Weighted cluster bounds for the Hubbard model with exchange on the three-leg ladder at n = 2/3

Spin-½ electrons move on an infinite one-dimensional lattice with sites A, B and C in each cell. Each cell's bonds, with the far end's cell offset in brackets, are of three types:
  α (legs): A–A(1), C–C(1)
  β (legs): B–B(1)
  γ (rungs): A–B, B–C
Coordination numbers are 3 for A and C, and 4 for B.

  H = Σ_bonds [−t T_ij + J S_i·S_j] + Σ_sites U d_i,

with T_ij = Σ_σ (c†_iσ c_jσ + h.c.), n_i = n_i↑ + n_i↓, d_i = n_i↑ n_i↓ and S_i the spin at i. Here t = 1, J = −1 and U = 4. There are n = 2/3 electrons per site, or 2 per cell, and e is the ground-state energy per site. How well do clusters of 2 to 7 sites bound e from below?

Bounds are rounded outwards (lower ones down, upper ones up), and levels are rounded down unless marked “about”. Unless stated otherwise, gaps and percentages come from the printed numbers.

Single bonds. Sharing each site's terms equally among its bonds writes H − μ Σ n_i, with μ = −0.2, as a sum of two-site operators h.
  α, 2 per cell (1 = A, 2 = A): h = −T_12 − S_1·S_2 + (4/3)(d_1 + d_2) + (1/15)(n_1 + n_2). With N = 0 to 4 electrons the lowest levels are 0, −14/15, 1.175 − (1/24)√2353 ≥ −0.8462, 8/15 and 44/15.
  β, 1 per cell (1 = B, 2 = B): h = −T_12 − S_1·S_2 + (d_1 + d_2) + 0.05(n_1 + n_2). The levels are 0, −0.95, 0.975 − 0.125√257 ≥ −1.0290, 0.15 and 2.2.
  γ, 2 per cell (1 = A, 2 = B): h = −T_12 − S_1·S_2 + (4/3) d_1 + d_2 + (1/15) n_1 + 0.05 n_2. The levels are 0, −0.9418, −0.9427, 161/120 − 0.025√1649 ≥ 0.3264 and 77/30.
A cell has ⟨Σ n_i⟩ = 2, so e ≥ [2 × (−0.9334) − 1.029 + 2 × (−0.9427) − 0.2 × 2]/3 ≥ −1.7271.

Upper bounds come from trial states. Uncorrelated sites, filled at random so as to minimize just the on-site terms, have energy 0. A Hartree–Fock state (local spins up to 0.36, a net spin of 0.33 per site) gives e ≤ −0.8561. Matrix-product states of bond dimension 16, 40 and 100 give e ≤ −0.8642, −0.9113 and −0.9290. A gap is the distance from a lower bound to −0.9290, relative to the energy 0.9290 gained over the uncorrelated sites.

Anderson's clusters. Averaging a ground state over the lattice's symmetries keeps its energy and gives equivalent terms equal means. The equivalent sites are A ~ C. So if a cluster operator h has the same total coefficient, for each type of term, as one cell of H − μ Σ n_i, then 3e − 2μ = ⟨h⟩, which is at least the lowest level λ of h over all sectors of particle number and Sᶻ. Each bound has its own best μ, and a cluster's means refer to a mixture of the lowest states of h with the right density. Several clusters (I, II, …) may share h, and then their λ add. In equal sharing, each of them counts once for every symmetric copy that it has per cell. The table gives the lower bound on e when each total is shared equally, and when the shares are optimized. Sites are named by position, so B1 is site B of cell 1.
row | sites | shape | bonds | largest sector | equal weights | optimized | gap | seconds
(a) | A0 B0 A1; A0 B0 B1 | path; path | 1α 1γ; 1β 1γ | 9 | −1.6454 | −1.5507 | 67% | 0.1
(b) | A0 B0 A1 B1 | 4-ring | 1α 1β 2γ | 36 | −1.2527 | −1.2527 | 35% | <0.1
(c) | A0 B0 C0 A1 B1 | 4-ring, one dangling site | 1α 1β 3γ | 100 | −1.3280 | −1.2490 | 34% | 0.2
(d) | A0 B0 A1 B1 A2 | 4-ring, one dangling site | 2α 1β 2γ | 100 | −1.2181 | −1.1673 | 26% | 0.2
(e) | A0 B0 C0 A1 B1 C1 | two 4-rings | 2α 1β 4γ | 400 | −1.2396 | −1.2396 | 33% | <0.1
(f) | A0 A1 B1 A2 B2 A3 | 4-ring, two dangling sites | 3α 1β 2γ | 400 | −1.2430 | −1.1479 | 24% | 0.3
(g) | A0 B0 C0 A1 B1 C1 B2 | two 4-rings, one dangling site | 2α 2β 4γ | 1225 | −1.1918 | −1.1636 | 25% | 1
(h) | A0 B0 A1 B1 C1 A2 B2 | two 4-rings, one dangling site | 2α 2β 4γ | 1225 | −1.1629 | −1.0874 | 17% | 2
With equal weights (c), (e) and (f) each lose to some smaller cluster. Optimized, (f) with 6 sites beats every equal-weight row. At equal size, optimized (f) beats (e) despite having fewer bonds.

Number the sites as listed, from 1. Row (a) has bonds α 13, γ 12 in I and β 23, γ 12 in II. Its optimized weights, at μ = −0.11, round to
  h on I = −2 T_13 − 1.03 T_12 − 2 S_1·S_3 − 1.52 S_1·S_2 + 5.84 d_1 + 1.99 d_3 − 0.18 d_2 − 0.33 n_1 + 0.25 n_3 + 0.09 n_2.
  h on II = −T_23 − 0.97 T_12 − S_2·S_3 − 0.48 S_1·S_2 + 0.17 d_1 + 3.18 d_2 + d_3 + 0.3 n_1 + 0.09 n_2 − 0.07 n_3.
With 0, 1, 2, … electrons the lowest levels are about 0.00, −2.32, −2.689, −2.674, −1.98, 1.08, 7.67 on I; 0.00, −1.31, −1.743, −1.47, −0.83, 1.11, 4.99 on II. The proved minima give e ≥ [−2.6891 − 1.7428 − 0.11 × 2]/3 ≥ −1.5507.

Row (d) has bonds α 13 35, β 24, γ 12 34. Its optimized weights, at μ = 0.57, round to
  h = −1.4 T_13 − 0.6 T_35 − T_24 − 0.79 T_12 − 1.21 T_34 − 1.71 S_1·S_3 − 0.29 S_3·S_5 − S_2·S_4 − 0.75 S_1·S_2 − 1.25 S_3·S_4 + 2.84 d_1 + 5.12 d_3 + 0.04 d_5 + 1.9 d_2 + 2.1 d_4 − 0.63 n_1 − 0.64 n_3 + 0.13 n_5 − 0.23 n_2 − 0.34 n_4.
The levels are about 0.00, −2.80, −4.48, −4.641, −4.645, −4.52, −3.97, −2.37, −0.52, 2.96, 8.58. The proved minimum gives e ≥ [−4.6452 + 0.57 × 2]/3 = −1.1684. A separate certificate, not shown, has less rounded coefficients, and its own minimum over all particle numbers gives −1.1673.

Row (f) has bonds α 12 24 46, β 35, γ 23 45. Its optimized weights, at μ = 0.33, round to
  h = −0.67(T_12 + T_46)/2 − 1.33 T_24 − T_35 − 2(T_23 + T_45)/2 − 0.38(S_1·S_2 + S_4·S_6)/2 − 1.62 S_2·S_4 − S_3·S_5 − 2(S_2·S_3 + S_4·S_5)/2 − 0.25(d_1 + d_6)/2 + 8.25(d_2 + d_4)/2 + 4(d_3 + d_5)/2 + 0.32(n_1 + n_6)/2 − 0.98(n_2 + n_4)/2 − 0.33(n_3 + n_5)/2.
The levels are about 0.00, −2.57, −4.101, −4.105, −4.104, −4.091, −4.066, −3.62, −3.17, −1.32, 0.82, 4.64, 10.02. The proved minimum gives e ≥ [−4.1053 + 0.33 × 2]/3 ≥ −1.1485. A separate certificate with less rounded coefficients gives −1.1479.

Row (h) has bonds α 13 36, β 24 47, γ 12 34 45 67. In its certificate, at μ = 0.4, h is the sum over rows of the coefficient times the average of the operators.
operators | equal share | mean at equal shares (uncertified) | optimized coefficient, rounded
T_ij on γ bonds, total −2:
  T_12, T_67 | 1/2 | 0.71 | −0.61
  T_34 | 1/4 | 0.42 | −1.1
  T_45 | 1/4 | 0.94 | −0.29
d_i on A and C, total 8:
  d_1, d_6 | 1/2 | 0.05 | 2.95
  d_3 | 1/4 | 0.11 | 5.05
  d_5 | 1/4 | 0.01 | 0
d_i on B, total 4:
  d_2, d_7 | 2/3 | 0.03 | 1
  d_4 | 1/3 | 0.09 | 3
S_i·S_j on γ bonds, total −2:
  S_1·S_2, S_6·S_7 | 1/2 | −0.02 | −0.37
  S_3·S_4 | 1/4 | 0.003 | −1.35
  S_4·S_5 | 1/4 | −0.10 | −0.28
n_i on A and C, total −0.8:
  n_1, n_6 | 1/2 | 0.65 | −0.3
  n_3 | 1/4 | 0.74 | −0.53
  n_5 | 1/4 | 0.65 | 0.03
n_i on B, total −0.4:
  n_2, n_7 | 2/3 | 0.62 | −0.11
  n_4 | 1/3 | 0.71 | −0.29
The terms that leave no choice add −2(T_13 + T_36)/2 − (T_24 + T_47)/2 − 2(S_1·S_3 + S_3·S_6)/2 − (S_2·S_4 + S_4·S_7)/2.
The levels are about 0.00, −2.28, −3.48, −3.80, −4.062, −4.063, −4.061, −3.95, −3.65, −2.99, −2.21, −0.94, 1.00, 4.13, 9.60. The proved minimum gives e ≥ [−4.0626 + 0.4 × 2]/3 ≥ −1.0876. A separate certificate with less rounded coefficients gives −1.0874. Equal weights let ⟨T_45⟩ exceed ⟨T_34⟩ by 0.52, and the optimum brings both to about 0.67.

Reweighting (h) gains 0.0755, or 32% of its gap at equal weights. By the unrounded bounds of separate runs, reweighting only d_i gives 43% of that gain, only T_ij gives 11%, only n_i gives 5% and only S_i·S_j gives 2%. Reweighting all but d_i gives 24%, all but T_ij gives 57%, all but n_i gives 87% and all but S_i·S_j gives 91%.

The gap 0.1584 of (h) splits among the terms of H by the difference of their uncertified means:
term | coefficient per site | mean in the bound | in the best trial state | part of the gap
T_ij on α bonds | −2/3 | 0.969 | 0.761 | 0.139
T_ij on β bonds | −1/3 | 0.834 | 0.610 | 0.075
T_ij on γ bonds | −2/3 | 0.674 | 0.787 | −0.075
d_i on A and C | 8/3 | 0.0485 | 0.0490 | 0.001
d_i on B | 4/3 | 0.049 | 0.056 | 0.009
S_i·S_j on α bonds | −2/3 | −0.092 | −0.062 | −0.020
S_i·S_j on β bonds | −1/3 | −0.053 | −0.035 | −0.006
S_i·S_j on γ bonds | −2/3 | −0.018 | −0.071 | 0.035

Result: −1.0874 ≤ e ≤ −0.9290, a gap of 17%. The lower bound comes from the separate certificate for row (h). The best mean-field energy found, −0.8561, is too high by 0.0729 to 0.2313.